Grand potential of free fermions on a two-dimensional net with coordination 2 and 4 at T = 1

The infinite net has sites A to E in each cell (r₁,r₂). The bonds are A–B, A–E(−1,−1), B–C, B–D, B–D(0,−1), C–D, C–E, C–E(0,−1), D–E and their translates, where a bare letter means cell 0. Spinless fermions hop with the one-particle matrix h, whose elements are −1 on every bond, at zero chemical potential. With Boltzmann's constant 1, bound W = −T ln 2 − Ω, where Ω is the grand potential per site.

Bounds are rounded outwards (lower ones down, upper ones up), and the gaps between them come from the printed numbers.

Over h's eigenvalues ε, Ω = ⟨ε⟩/2 − T⟨ln 2cosh(ε/2T)⟩. So W is the mean of g(x) = ln cosh((1/2)√x) over the spectrum of x = h². As a sum of T ln(1 + x/ν²) over Matsubara frequencies ν, g has derivatives of alternating sign. The largest absolute row sum of h is 4, so x ≤ 16.

Summing the squares in a row of hᵏ gives the diagonal of h²ᵏ.
At A, h²: 2×1² = 2; h⁴: 2² + 6×1² = 10; h⁶: 2×5² + 4×2² + 10×1² = 76; h⁸: 3×10² + 4×9² + 4×3² + 12×2² + 10×1² = 718.
At B and E, h²: 4×1² = 4; h⁴: 4² + 2×2² + 6×1² = 30; h⁶: 9² + 2×8² + 5² + 2×3² + 5×2² + 10×1² = 282; h⁸: 30² + 2×22² + 2×14² + 2×13² + 12² + 2×8² + 4×4² + 11×2² + 8×1² = 2986.
At C and D, h²: 4×1² = 4; h⁴: 4² + 2×2² + 8×1² = 32; h⁶: 9² + 2×8² + 7² + 4² + 2×3² + 4×2² + 8×1² = 316.

For k = 0, 1, …, the moments mₖ = ⟨xᵏ⟩ begin 1, 18/5, 134/5, 1272/5, 13622/5, 156428/5, 1876712/5, 23174932/5. The means of (16 − x)xᵏ begin 62/5, 154/5, 872/5, 1346, 61524/5, 626136/5.

A Gauss, Radau or Lobatto rule replaces the spectrum by a few weighted nodes with the same moments up to order K, fixing none, one or both ends of x's range as nodes. The others are the roots of a polynomial that is orthogonal under the weight which vanishes at those ends. The rule integrates a Hermite interpolant of g, whose remainder has one sign, so rules with a node at 0 give lower bounds and the others upper bounds.
K = 1: Lobatto gives (31/40) g(0) + (9/40) g(16), so W ≥ 0.298.
   Gauss gives g(18/5), so W ≤ 0.396.
K = 2: Radau gives (173/335) g(0) + (162/335) g(67/9), so W ≥ 0.355.
   Radau gives 0.9174 g(77/31) + (173/2095) g(16) ≈ 0.2595 + 0.1094, so W ≤ 0.369.
K = 3: Lobatto gives 0.4350 g(0) + 0.5262 g(436/77) + (247/6368) g(16) ≈ 0 + 0.3079 + 0.0514, so W ≥ 0.3593.
   Gauss, from the roots of 173x² − 1974x + 2470, gives 0.74625 g(1.4306) + 0.25375 g(9.9798) ≈ 0.1262 + 0.2355, so W ≤ 0.3617.
K = 4: Radau, from the roots of 1235x² − 18687x + 51841, gives 0.3408 g(0) + 0.5071955 g(3.658979) + 0.1520356 g(11.47220) ≈ 0 + 0.203386 + 0.157149, so W ≥ 0.36053.
   Radau, from the roots of 2529x² − 23581x + 23003, gives 0.67136 g(1.1069) + 0.30855 g(8.2174) + 0.02009 g(16) ≈ 0.08890 + 0.24545 + 0.02662, so W ≤ 0.36097.
K = 5: Lobatto, from the roots of 69009x² − 901534x + 2089007, gives 0.3043 g(0) + 0.4909927 g(3.011272) + 0.1939576 g(10.05273) + 0.01073021 g(16) ≈ 0 + 0.1654240 + 0.1810160 + 0.0142176, so W ≥ 0.360657.
   Gauss, from the roots of 88329x³ − 1657028x² + 7364853x − 4576018, gives 0.5583815 g(0.7395299) + 0.3395109 g(5.674147) + 0.1021076 g(12.34605) ≈ 0.0501012 + 0.1990274 + 0.1116089, so W ≤ 0.360738.
K = 6: Radau, from the roots of 2288009x³ − 50373693x² + 303520114x − 431312021, gives 0.2471 g(0) + 0.436636 g(2.05860) + 0.23846 g(7.1493) + 0.07778568 g(12.80848) ≈ 0 + 0.103865 + 0.169420 + 0.087417, so W ≥ 0.360702.
   Radau, from the roots of 25429023x³ − 431266035x² + 1693444622x − 901029259, gives 0.518026 g(0.629128) + 0.3476041 g(4.948083) + 0.1290264 g(11.38239) + 0.0053433 g(16) ≈ 0.0397129 + 0.1813591 + 0.1325654 + 0.0070799, so W ≤ 0.360718.

Gaps are relative to the last row's midpoint, W ≈ 0.361.
K | W ≥ | W ≤ | gap/W
6 | 0.360702 | 0.360718 | 0.0044%
7 | 0.3607062 | 0.3607090 | 0.00078%
8 | 0.36070764 | 0.36070820 | 0.00016%
9 | 0.36070780 | 0.36070793 | 3.6×10⁻⁵%
These rules and 20 exact moments took 0.1 s. The high-temperature series begins 9/20 − 67/480 + 53/600 − 16541/230400 ≈ 0.3270. At K = 8, knowing only x ≤ 32 gives W ≤ 0.36070851, and having no ceiling W ≤ 0.36070898, which multiply the gap by 1.6 and 2.4.

The derivatives of ½√x tanh(√x/2T) and of √x alternate too. At K = 9, the first gives the energy −0.6020691 ≤ ⟨H − μN⟩ ≤ −0.6020675 per site, hence for the entropy s = (⟨H − μN⟩ − Ω)/T, 0.4517858 ≤ s ≤ 0.4517877. The second gives −0.811 ≤ Ω ≤ −0.784 at T = 0.